Free energy of the spin-½ transverse-field Ising antiferromagnet on the medial martini lattice at T = 3/2

The infinite medial martini lattice has sites A to F in each cell (x,y). The bonds are A–B, A–C, A–E(1,−1), A–F(0,−1), B–C, B–D, B–E, C–D, C–F, D–E, D–F, E–F(−1,0) and their translates, where a bare letter means cell 0. Each site has Pauli matrices X, Y, Z, and H is the sum of XᵢXⱼ over bonds and −3 Zᵢ over sites. Bound f = −T ln tr e^(−H/T) per site.

Bounds are rounded outwards (lower ones down, upper ones up). Gaps and their scale Δ come from the printed numbers, and Δ is rounded up.

Cover the lattice with copies of a tile of N sites. The product of their Gibbs states gives Nf ≤ −T ln tr e^(−H_tile/T) + ⟨cut bonds⟩ (Gibbs–Bogoliubov).

The tile 1 = A, 2 = B, 3 = C, 4 = D, 5 = E, 6 = F has the trace e^(12.4143) + 2e^(9.293) + e^(9.07) + 2e^(7.83) + e^(6.50) + … ≈ 284435, and the cut bonds average zero, so f ≤ −3.1395.

Now order the sites by y, then x, then letter. Give each a shield, a few earlier sites, and let h be its bonds to earlier sites plus its field. By strong subadditivity, f is at least the mean over sites of ⟨h⟩ − T[S(site and shield) − S(shield)]. Each term alone is at least −T ln λmax(R), where R is e^(−h/T) traced over the site.
A has the earlier neighbours E(1,−1), F(0,−1), and R has eigenvalues 7.524 (×2), 11.15 (×2). Its shield then grows by F(−1,0), E(2,−1).
B has the earlier neighbour A, and R = 8.355. Its shield then grows by F(−1,0), E(2,−1), F(1,−1).
C has the earlier neighbours B, A, and R has eigenvalues 7.524 (×2), 11.15 (×2). Its shield then grows by F(−1,0), E(2,−1).
D has the earlier neighbours C, B, and R has eigenvalues 7.524 (×2), 11.15 (×2). Its shield then grows by F(−1,0), E(2,−1).
E has the earlier neighbours D, B, F(−1,0), and R has eigenvalues 8.355 (×6), 16.98 (×2). Its shield then grows by E(−1,0).
F has the earlier neighbours D, C, and R has eigenvalues 7.524 (×2), 11.15 (×2). Its shield then grows by E(2,−1), F(1,−1).
So −(1/4) ln(11.15 × 8.355 × 11.15 × 11.15 × 16.98 × 11.15) gives f ≥ −3.66. The Markov entropy decomposition instead minimizes that mean over density matrices that agree wherever their images under H's symmetries overlap, with shields grown to k sites. Its gap to the best tiling's f ≤ −3.1395 is given relative to Δ = 2.15, the most that the best lower bound lets f lie below −T ln 2.
k | unknown averages | f ≥ | gap/Δ | time
1 | 70 | −3.1909 | 2.4% | 0.4 s
2 | 80 | −3.1907 | 2.4% | 0.3 s
3 | 280 | −3.1877 | 2.2% | 0.5 s
4 | 1274 | −3.1877 | 2.2% | 6 s

These are some uncertified averages in the density matrices that attain those bounds, with a dash where none of them holds the sites.
average | k = 1 | k = 2 | k = 4
⟨XX⟩ on A, B | −0.164 | −0.164 | −0.162
⟨XX⟩ on A, E(1,−1) | −0.158 | −0.158 | −0.154
⟨XX⟩ on B, C | −0.127 | −0.127 | −0.127
⟨Z⟩ on A | 0.905 | 0.905 | 0.908
⟨Z⟩ on B | 0.915 | 0.915 | 0.917
⟨XX⟩ on B, F(−1,0) | 0.103 | 0.017 | 0.030
⟨XX⟩ on A, F(−1,0) | – | −0.057 | −0.007
⟨XX⟩ on D, F(−1,0) | 0.103 | 0.177 | 0.031

For comparison, the high-temperature series −T ln 2 − (11/2)T⁻¹ + (5/6)T⁻² + (149/12)T⁻³ is no bound. It is set beside the bounds on f here.
T | k = 2 ≥ | tiles ≤ | series
6 | −5.015 | −4.973 | −4.995
3 | −3.554 | −3.501 | −3.360
3/2 | −3.191 | −3.139 | −0.657
3/4 | −3.168 | −3.104 | 23.060
3/8 | −3.184 | −3.103 | 226.456